Heisenberg network of six spins with a mode that reaches two spins

With Pauli matrices X, Y, Z, and no cut-off on the quanta, whose energy is the unit,
H = h + a†a + gV(a + a†), g = 1,
h = Z₁ + Z₂ + Z₃ + Z₄ + Z₅ + Z₆ + 0.5(X₁X₂ + Y₁Y₂ + Z₁Z₂ + X₂X₃ + Y₂Y₃ + Z₂Z₃ + X₂X₅ + Y₂Y₅ + Z₂Z₅ + X₃X₄ + Y₃Y₄ + Z₃Z₄ + X₃X₅ + Y₃Y₅ + Z₃Z₅ + X₃X₆ + Y₃Y₆ + Z₃Z₆ + X₄X₅ + Y₄Y₅ + Z₄Z₅ + X₄X₆ + Y₄Y₆ + Z₄Z₆ + X₅X₆ + Y₅Y₆ + Z₅Z₆),
V = Z₃ + Z₆.
Enclose the lowest energy E.

Bounds are rounded outwards (lower ones down, upper ones up). Gaps come from the printed numbers.

h has the lowest level −5.934. With |A|² = A†A, dropping |a + gV|² leaves h − V² ≥ −9.152, where
V² = 2 + 2Z₃Z₆.
The bound ignores the commutators
C = [h, V] = −i(X₂Y₃ − Y₂X₃ − X₃Y₄ + Y₃X₄ − X₃Y₅ + Y₃X₅ + X₄Y₆ − Y₄X₆ + X₅Y₆ − Y₅X₆),
D = [V, C] = −2(X₂X₃ + Y₂Y₃ + X₃X₄ + Y₃Y₄ + X₃X₅ + Y₃Y₅ + X₄X₆ + Y₄Y₆ + X₅X₆ + Y₅Y₆),
C†C = 10 − 2(Z₂Z₃ − X₂X₄ − Y₂Y₄ − X₂X₅ − Y₂Y₅ + Z₃Z₄ + Z₃Z₅ + Z₄Z₆ + Z₅Z₆) + 4(X₃X₆ + Y₃Y₆ + X₄X₅ + Y₄Y₅) + 2(X₂Y₃X₄Y₆ − X₂Y₃Y₄X₆ − Y₂X₃X₄Y₆ + Y₂X₃Y₄X₆ + X₂Y₃X₅Y₆ − X₂Y₃Y₅X₆ − Y₂X₃X₅Y₆ + Y₂X₃Y₅X₆ − X₃X₄Y₅Y₆ − X₃Y₄X₅Y₆ − Y₃X₄Y₅X₆ − Y₃Y₄X₅X₆) + 4(X₃Y₄Y₅X₆ + Y₃X₄X₅Y₆).

Eigenstates have ⟨[H, Va]⟩ = ⟨(C − V)a − gV²⟩ = 0. Adding cg times this and its adjoint turns the square into |a + g(1 − c)V − gcC|², and leaves h − g²[(1 + c²)V² − c(1 − c)D + c²C†C]. Its lowest level, a lower bound on E for any c, is at least −9.122 at c = 0.02, −9.111 at 0.03, −9.097 at 0.05, −9.106 at 0.1 and −9.177 at 0.15 (near the best of eleven values tried, 20 ms in all). For c = 0.05 the operator is
h − 1.0025V² + 0.0475D − 0.0025C†C = −2.03 + Z₁ + Z₂ + Z₃ + Z₄ + Z₅ + Z₆ + 0.5(X₁X₂ + Y₁Y₂ + Z₁Z₂ + Z₂Z₅ + Z₄Z₅) + 0.405(X₂X₃ + Y₂Y₃ + X₃X₄ + Y₃Y₄ + X₃X₅ + Y₃Y₅ + X₄X₆ + Y₄Y₆ + X₅X₆ + Y₅Y₆) + 0.505(Z₂Z₃ + Z₃Z₄ + Z₃Z₅ + Z₄Z₆ + Z₅Z₆) − 0.005(X₂X₄ + Y₂Y₄) + 0.495(X₂X₅ + Y₂Y₅) + 0.49(X₃X₆ + Y₃Y₆ + X₄X₅ + Y₄Y₅) − 1.505Z₃Z₆ − 0.005(X₂Y₃X₄Y₆ − X₂Y₃Y₄X₆ − Y₂X₃X₄Y₆ + Y₂X₃Y₄X₆ + X₂Y₃X₅Y₆ − X₂Y₃Y₅X₆ − Y₂X₃X₅Y₆ + Y₂X₃Y₅X₆ − X₃X₄Y₅Y₆ − X₃Y₄X₅Y₆ − Y₃X₄Y₅X₆ − Y₃Y₄X₅X₆) − 0.01(X₃Y₄Y₅X₆ + Y₃X₄X₅Y₆).

The adiabatic bound works with the coordinate q = (a + a†)/2 instead. The zero-point energy of an oscillator of frequency κ gives a†a ≥ (1 − κ²)q² − (1 − κ)/2, and what is left can be minimized at each q. The lowest level of h + 2qV is concave in q, so it lies above its chords, and its slope is at most 4 in size. At q = −2.4, −2, …, 2.4 it is at least −12.7, −11.15, −9.62, −8.123, −6.8, −5.992, −5.934, −6.946, −8.391, −9.919, −11.479, −13.052, −14.634. With κ = 0.05 the worst piece is −5.187 − 3.9325q + 0.9975q² − 0.475, at q ≈ 1.971, so E ≥ −9.538. A finer and wider grid gives −9.538 at κ = 0.05, and a coherent state at q = 2 gives E ≤ −9.051.

Ritz gives −6.873 with 1 quantum, −7.632 with 2, −8.480 with 4, −9.004 with 8 and −9.0590316 with 16. From below, E ≥ x if every 64×64 pivot Fₙ = h + n − x − (n + 1)g²VFₙ₊₁⁻¹V is positive, where a completed square shows Fₙ ≥ n/2 for large n. With that and Ritz at 34 quanta, E is in [−9.0590405, −9.0590404] (0.2 s). Relative to the shift from h's level (≈ 3.13) the gaps are 3.0% (square), 1.2% (commutator) and 15% (adiabatic).

uncertified means | h | V² | D | C†C
lowest level at c = 0 | −5.33 | 3.82 | 1.81 | 4.77
at c = 0.05 | −5.26 | 3.88 | 1.44 | 4.62
Ritz state, with ⟨a†a⟩ ≈ 3.9 | −5.17 | 3.94 | 1.04 | 4.64

As g varies, with the lower bounds on the left:
g | square | commutator (c) | adiabatic (κ) | E | coherent state
0.25 | −6.026 | −6.004 (0.2) | −6.156 (0.7) | [−5.988, −5.987] | −5.953
0.5 | −6.476 | −6.409 (0.15) | −6.734 (0.3) | [−6.355, −6.354] | −6.308
0.75 | −7.521 | −7.447 (0.1) | −7.854 (0.1) | [−7.399, −7.398] | −7.382
1 | −9.152 | −9.097 (0.05) | −9.538 (0.05) | [−9.060, −9.059] | −9.051
1.5 | −14.041 | −14.008 (0.03) | −14.487 (0.05) | [−13.991, −13.990] | −13.988
2 | −20.996 | −20.976 (0.02) | −21.465 (0) | [−20.966, −20.965] | −20.964